Weighted clusters for the spin-1/2 Heisenberg model on a modulated simple cubic lattice, J = (0.5, −0.5, 1)

Spins 1/2 sit on an infinite simple cubic lattice with a periodic pattern of couplings. Its 3D cell has eight sites (A1 to A8), and A3(0,0,−1) is A3 shifted by (0,0,−1) cells. Each cell's 24 bonds form three symmetry classes:
class 1, J₁ = 0.5: A1–A3(0,0,−1), A1–A4, A2–A5, A2–A7, A3–A8, A4–A8(0,0,−1), A5–A6, A6–A7 (making squares)
class 2, J₂ = −0.5: A1–A3, A1–A4(0,1,0), A2–A5(0,1,0), A2–A7(0,0,−1), A3–A8(0,1,0), A4–A8, A5–A6(0,0,−1), A6–A7(0,−1,0) (making squares)
class 3, J₃ = 1: A1–A2, A1–A6(1,0,0), A2–A8(−1,1,−1), A3–A5(1,0,1), A3–A7, A4–A5, A4–A7(1,−1,0), A6–A8 (making chains)
H = Σ J Sᵢ·Sⱼ counts each bond once, with ħ = 1. Bound the ground-state energy per site, e.

Bounds are rounded outwards (lower ones down, upper ones up). Unless stated otherwise, gaps and percentages come from the printed numbers.

Let c₁, c₂, c₃ be the means of ⟨S·S⟩ over each class. Then e = 0.5 c₁ − 0.5 c₂ + c₃. Adding angular momenta shows −c₂ ≥ −1/4 on a bond and c₁ + 2c₃ ≥ −5/4 on a three-arm star (A1, A2, A4, A6(1,0,0)). Multiplying by 0.5 and 0.5 and summing gives e ≥ −0.7500.

Any state bounds e from above. These repeat a unit along the given cell vectors, perhaps with commuting or disjoint gates on top, so that interval arithmetic can evaluate them on the infinite lattice.
optimized unit | repeated by | e ≤
16 unentangled spins | (1,0,0) (1,−1,1) (0,1,1) | −0.3535
16 spins with 48 commuting gates exp(−iθSᶻSᶻ), one a bond, in local axes | (1,0,0) (1,−1,1) (0,1,1) | −0.4515
one 16-site cluster | (1,0,0) (1,−1,2) (0,1,0) | −0.4381
one 16-site cluster joined by four 4-site gates | (1,0,0) (1,−1,1) (0,1,1) | −0.4665

For Anderson's cluster bound, spread one cell's total couplings, 4 for c₁, −4 for c₂ and 8 for c₃, over the matching terms in a cluster, to make an operator W. Averaged over its symmetry copies, ⟨W⟩ = 8e in the ground state, so e ≥ λ/8 for its lowest eigenvalue λ. The weights can be tuned, and other terms added with weights that cancel over equivalent places, since neither changes that average. These are six of 50 clusters tried with tuned weights, each the best trade-off of bound and simplicity in its size range, except V, picked as a weaker contrast:
I, a square with two of its 16 neighbours: A1, A2, A7, A3, A4(−1,1,0), A8(−1,1,−1)
II, a class-1 bond with six of its ten neighbours: A1, A3(0,0,−1), A2, A7(0,0,−1), A4, A8(0,0,−1), A5(1,0,0), A6(1,0,0)
III, a class-1 bond with six of its ten neighbours and two further sites: A1, A3(0,0,−1), A2, A7(0,0,−1), A4, A8(0,0,−1), A5(1,0,0), A6(1,0,0), A2(1,−1,0), A7(1,−1,0)
IV, a class-1 square with eight of its 16 neighbours: A1, A4, A8(0,0,−1), A3(0,0,−1), A2, A5, A5(1,0,0), A6(1,0,0), A6(0,0,−1), A7(0,0,−1), A2(1,−1,0), A7(1,−1,0)
V, a class-2 square with eight of its 16 neighbours: A1, A3, A8(0,1,0), A4(0,1,0), A2, A7, A5(0,1,0), A6(1,0,0), A6(0,1,0), A7(1,0,0), A2(1,0,1), A5(1,0,1)
VI, a square with eight of its 16 neighbours and four further sites: A1, A3, A8, A4, A2, A5, A6, A7, A6(1,0,0), A5(1,0,1), A7(1,−1,0), A2(1,−1,1), A1(−1,0,0), A3(−1,0,−1), A4(−1,1,0), A8(−1,1,−1)

The table has certified lower bounds on e, with the number of free weights in brackets. The gap is from a row's best bound to the best trial state's energy, relative to that energy's magnitude, 0.4665.
cluster | sites | bonds by class | equal weights | tuned weights | added pair terms | added four-site terms | gap | seconds
I | 6 | 2+1+4 | −0.6571 | −0.6081 (2) | none free | none free | 30% | 0.1
II | 8 | 5+1+4 | −0.6738 | −0.5934 (4) | −0.5707 (7) | −0.5678 (27) | 22% | 0.2
III | 10 | 6+3+6 | −0.6591 | −0.5691 (7) | −0.5675 (14) | −0.5632 (143) | 21% | 3
IV | 12 | 8+4+8 | −0.5978 | −0.5629 (1) | none free | none free | 21% | 0.5
V | 12 | 4+8+8 | −0.6390 | −0.6321 (1) | none free | none free | 35% | 0.3
VI | 16 | 8+8+12 | −0.6066 | −0.5552 (8) | −0.5544 (16) | not run | 19% | 22
On VI, tuned weights close 37% of the gap from −0.6066 and added pair terms 0.57%. The 10 sites of III beat the 12 of V by 0.0689.

Number the sites of VI from 1 to 16. Each row's terms share its weight evenly.
for | terms | equal weight | mean in a ground state of that W | tuned weight
c₁ | 1–4, 2–3 | 1 | −0.018 | 1.07
c₁ | 5–6, 7–8 | 1 | −0.109 | 1.17
c₁ | 5–8, 6–7 | 1 | −0.363 | 1.26
c₁ | 13–14, 15–16 | 1 | −0.406 | 0.5
c₂ | 1–2, 3–4 | −1 | 0.127 | −1.76
c₂ | 9–10, 11–12 | −1 | 0.138 | −0.48
c₂ | 9–11, 10–12 | −1 | 0.017 | −0.78
c₂ | 13–15, 14–16 | −1 | 0.048 | −0.98
c₃ | 1–5, 2–8, 3–7, 4–6 | 8/3 | −0.175 | 3.93
c₃ | 1–9, 2–10, 3–12, 4–11 | 8/3 | −0.666 | 1.56
c₃ | 5–16, 6–14, 7–13, 8–15 | 8/3 | −0.519 | 2.51
Equal weights let c₃ be −0.666 on 1–9 but −0.175 on the equivalent 1–5. Tuning gives these two terms the weights 0.39 and 0.98, and both means become −0.449 in a mixture of the tuned W's lowest states. For total Sᶻ = 0, 1, 2, 3, 4, W's lowest levels are −4.4411, −4.4404, −4.4404, −4.2443, −3.9808, and no other sector goes below the least of them. With these rounded weights, interval Cholesky factorization proves W ≥ −4.4412, so e ≥ −0.5552.

That optimum still tells apart operators that the lattice makes equivalent. Added terms equalize the sets (a) and (b) in turn, each the best of up to four tried, using three of the eight further free weights.
set | added terms | mean just before its turn | weight
(a) | S·S on 1–8, 2–5, 3–6, 4–7 | −0.018 | −0.8
(a) | S·S on 1–11, 2–12, 3–10, 4–9 | −0.009 | 0.1
(a) | S·S on 5–14, 6–16, 7–15, 8–13 | −0.008 | 0.7
(b) | S·S on 1–3, 2–4 | −0.027 | −0.1
(b) | S·S on 13–16, 14–15 | −0.007 | 0.1
The eleven earlier weights are now 1.3, 1.3, 1, 0.4, −2.4, −0.5, −0.8, −0.3, 4, 1.8, 2.2. With this rounding, W ≥ −4.4369, so e ≥ −0.5547, a gain of 0.0005. With unrounded weights, the two steps bring 81% and 19% of the gain. The table's −0.5544 comes from a separate certificate, with all 16 free weights tuned to seven decimals.

The best lower bound is the table's entry for VI with added pair terms, whose certificate isn't printed. So −0.5544 ≤ e ≤ −0.4665, which is 0.1130 to 0.2009 below the unentangled state's −0.3535. Diagonalizing 16 sites with periods (1,0,0) (1,−1,1) (0,1,1) gives an uncertified −0.5348.
uncertified mean | optimum of cluster VI | best trial state | difference × coefficient in e
c₁ | −0.1173 | −0.1128 | 0.0023
c₂ | 0.0985 | 0.0733 | 0.0126
c₃ | −0.4464 | −0.3735 | 0.0729
The last column adds up to 0.0878, which differs from cluster VI's gap of 0.0879 owing to rounding.

Retuning cluster IV, without added terms, at other values of J₁ gives these bounds, beside its uncertified means:
J₁ | e ≥ | c₁ | c₂ | c₃
−0.1 | −0.5828 | 0.12 | 0.20 | −0.47
0.1 | −0.5633 | 0.07 | 0.18 | −0.48
0.3 | −0.5555 | 0.004 | 0.16 | −0.48
0.7 | −0.5918 | −0.27 | 0.12 | −0.35
0.9 | −0.6599 | −0.40 | 0.15 | −0.23
1.3 | −0.8316 | −0.45 | 0.20 | −0.14
Used as a trial state at another J₁, the original ground state has energy e + (c₁)(J₁ − 0.5), which can't be below that row's bound. Since e ≤ −0.4665, J₁ = 1.3 gives c₁ ≥ (−0.8316 + 0.4665)/0.8 ≥ −0.457 and J₁ = −0.1 gives c₁ ≤ (−0.5828 + 0.4665)/(−0.6) ≤ 0.194.